A massless particle in a sum of two powers in two dimensions: local-energy bounds for a nonlocal operator

In the continuum in two dimensions (ħ = c = 1), H = |p| + V(r), where |p| = √(−∇²) and V = r³ + 0.2√r. Bound the lowest level E for m = 0, |m| = 1 and |m| = 3. Gaps are relative to the kinetic energy.

Bounds are rounded outwards (lower ones down, upper ones up). Gaps come from the printed numbers.

Dividing out r^|m| turns each sector into the radial problem in D = 2 + 2|m| dimensions. The kernel of |p| is negative off the diagonal, so Barta's inequality survives: E ≥ inf L, with L = V + (|p|ψ)/ψ, for any positive ψ. Take ψ = z^h Q(z), with z = a²/(a² + r²), h = (D + 1)/2 and a polynomial Q. Since z^h is the Poisson kernel, |p| acts on it by a derivative in a, and further derivatives give |p|z^(h+j) = z^h Tⱼ(z)/a, with T₀ = 2hz − 1 and Tⱼ₊₁ = Tⱼ + [Tⱼ/2 − (1 − z)(hTⱼ + zTⱼ′)]/(h + j). For each number of terms, a is chosen anew and linear programs choose Q, which is rounded to integers, and interval arithmetic proves each infimum. The tables show L at a few radii, the Ritz upper bound from the same functions, and the gap between the two bounds.

For m = 0, D = 2, and the recursion starts with T₀ = −1 + 3z, T₁ = −1/3 − 2z + 5z², T₂ = −1/5 − 3z/5 − 3z² + 7z³ and T₃ = −1/7 − 12z/35 − 6z²/7 − 4z³ + 9z⁴.
- a = 1.2 and Q = 1 give L = V + (−5 + 15z)/6 ≥ 1.53, tightest at r ≈ 0.64. This ψ has ⟨|p|⟩ = 5/6 and ⟨V⟩ ≈ 4.2540.
- a = 1.5 and Q = 1 + 2887z give L = V + (−5780 − 34626z + 86610z²)/(9Q) ≥ 1.64, tightest at r ≈ 0.68.
- a = 2 and Q = 3 − 15z + 20z² give L = V + (−2 + 27z − 135z² + 140z³)/(2Q) ≥ 1.767, tightest at r ≈ 0.76.
- a = 2.5 and Q = 1 + 5511z − 18919z² + 16788z³ give L = V + (−31674 − 379644z + 4894560z² − 13970950z³ + 10576440z⁴)/(175Q) ≥ 1.805, tightest at r ≈ 0.72.
- a = 1.5 and Q = 1 + 3741z − 30413z² + 88228z³ − 88527z⁴ + 29916z⁵ give L ≥ 1.856, tightest at r ≈ 0, 0.53 and 1.1.
terms | L(0.12) | L(0.3) | L(0.6) | L(1.5) | L(3) | lower | upper | gap | lower bound's time
1 | 1.71 | 1.66 | 1.54 | 3.76 | 26.86 | 1.53 | 5.088 | 272% | 5 ms
2 | 1.83 | 1.78 | 1.65 | 3.51 | 25.57 | 1.64 | 2.085 | 34% | 0.1 s
3 | 1.927 | 1.895 | 1.791 | 2.579 | 23.04 | 1.767 | 1.952 | 14% | 0.2 s
4 | 1.896 | 1.879 | 1.814 | 2.164 | 26.66 | 1.805 | 1.9209 | 8.8% | 0.2 s
6 | 1.907 | 1.880 | 1.858 | 1.903 | 20.67 | 1.856 | 1.8700 | 1.1% | 0.3 s
With up to eight terms Ritz reaches 1.8695, which leaves a gap of 1.0% of the kinetic energy, itself about 1.31.

For |m| = 1, D = 4, and the recursion starts with T₀ = −1 + 5z, T₁ = −1/5 − 2z + 7z², T₂ = −3/35 − 3z/7 − 3z² + 9z³ and T₃ = −1/21 − 4z/21 − 2z²/3 − 4z³ + 11z⁴.
- a = 1.2 and Q = 1 give L = V + (−5 + 25z)/6 ≥ 2.73, tightest at r ≈ 0.83. This ψ has ⟨|p|⟩ = 5/3 and ⟨V⟩ ≈ 2.7443.
- a = 1.5 and Q = 1 + 3230z give L = V + (−1294 − 12910z + 45220z²)/(3Q) ≥ 2.81, tightest at r ≈ 0.82.
- a = 2 and Q = 5 − 21z + 23z² give L = V + (−97 + 2000z − 7560z² + 7245z³)/(70Q) ≥ 3.012, tightest at r ≈ 0.88.
- a = 1.5 and Q = 13 + 11z − 623z² + 2201z³ − 2372z⁴ + 833z⁵ give L ≥ 3.096, tightest at r ≈ 0.52 and 1.1.
- With four terms the search removed under 15% of the error, so no bound is listed.
terms | L(0.15) | L(0.5) | L(1) | L(2) | L(5) | lower | upper | gap | lower bound's time
1 | 3.35 | 2.98 | 2.83 | 8.55 | 124.8 | 2.73 | 4.411 | 76% | 4 ms
2 | 3.23 | 2.98 | 2.90 | 8.26 | 122.9 | 2.81 | 3.293 | 22% | 90 ms
3 | 3.288 | 3.141 | 3.030 | 3.633 | 125.8 | 3.012 | 3.2441 | 10% | 0.2 s
6 | 3.168 | 3.097 | 3.098 | 3.152 | 125.2 | 3.096 | 3.1087 | 0.57% | 0.4 s
With up to eight terms Ritz reaches 3.1079, which leaves a gap of 0.54% of the kinetic energy, itself about 2.22.

For |m| = 3, D = 8, and the recursion starts with T₀ = −1 + 9z, T₁ = −1/9 − 2z + 11z², T₂ = −1/33 − 3z/11 − 3z² + 13z³ and T₃ = −5/429 − 12z/143 − 6z²/13 − 4z³ + 15z⁴.
- a = 1.2 and Q = 1 give L = V + (−5 + 45z)/6 ≥ 4.77, tightest at r ≈ 1.1. This ψ has ⟨|p|⟩ = 10/3 and ⟨V⟩ ≈ 2.2965.
- a = 1.5 and Q = 1 + 3665z give L = V + (−7348 − 131778z + 725670z²)/(27Q) ≥ 4.83, tightest at r ≈ 1.0.
- a = 2 and Q = 8 − 31z + 31z² give L = V + (−544 + 12429z − 42966z² + 39897z³)/(198Q) ≥ 5.065, tightest at r ≈ 1.0.
- a = 1.5 and Q = 71 − 395z + 312z² + 1538z³ − 2617z⁴ + 1141z⁵ give L ≥ 5.131, tightest at r ≈ 1.8.
- With four terms the search removed under 15% of the error, so no bound is listed.
terms | L(0.2) | L(0.6) | L(1.2) | L(2.5) | L(6) | lower | upper | gap | lower bound's time
1 | 6.56 | 5.54 | 4.86 | 16.51 | 215.9 | 4.77 | 5.630 | 23% | 7 ms
2 | 5.89 | 5.27 | 4.96 | 16.27 | 214.3 | 4.83 | 5.262 | 12% | 0.1 s
3 | 5.588 | 5.288 | 5.096 | 17.03 | 216.8 | 5.065 | 5.3250 | 7.0% | 0.3 s
6 | 5.806 | 5.151 | 5.138 | 16.17 | 216.7 | 5.131 | 5.1539 | 0.61% | 0.4 s
With up to eight terms Ritz reaches 5.1531, which leaves a gap of 0.59% of the kinetic energy, itself about 3.74.

The step from m = 0 to |m| = 1 is between 1.226 and 1.252.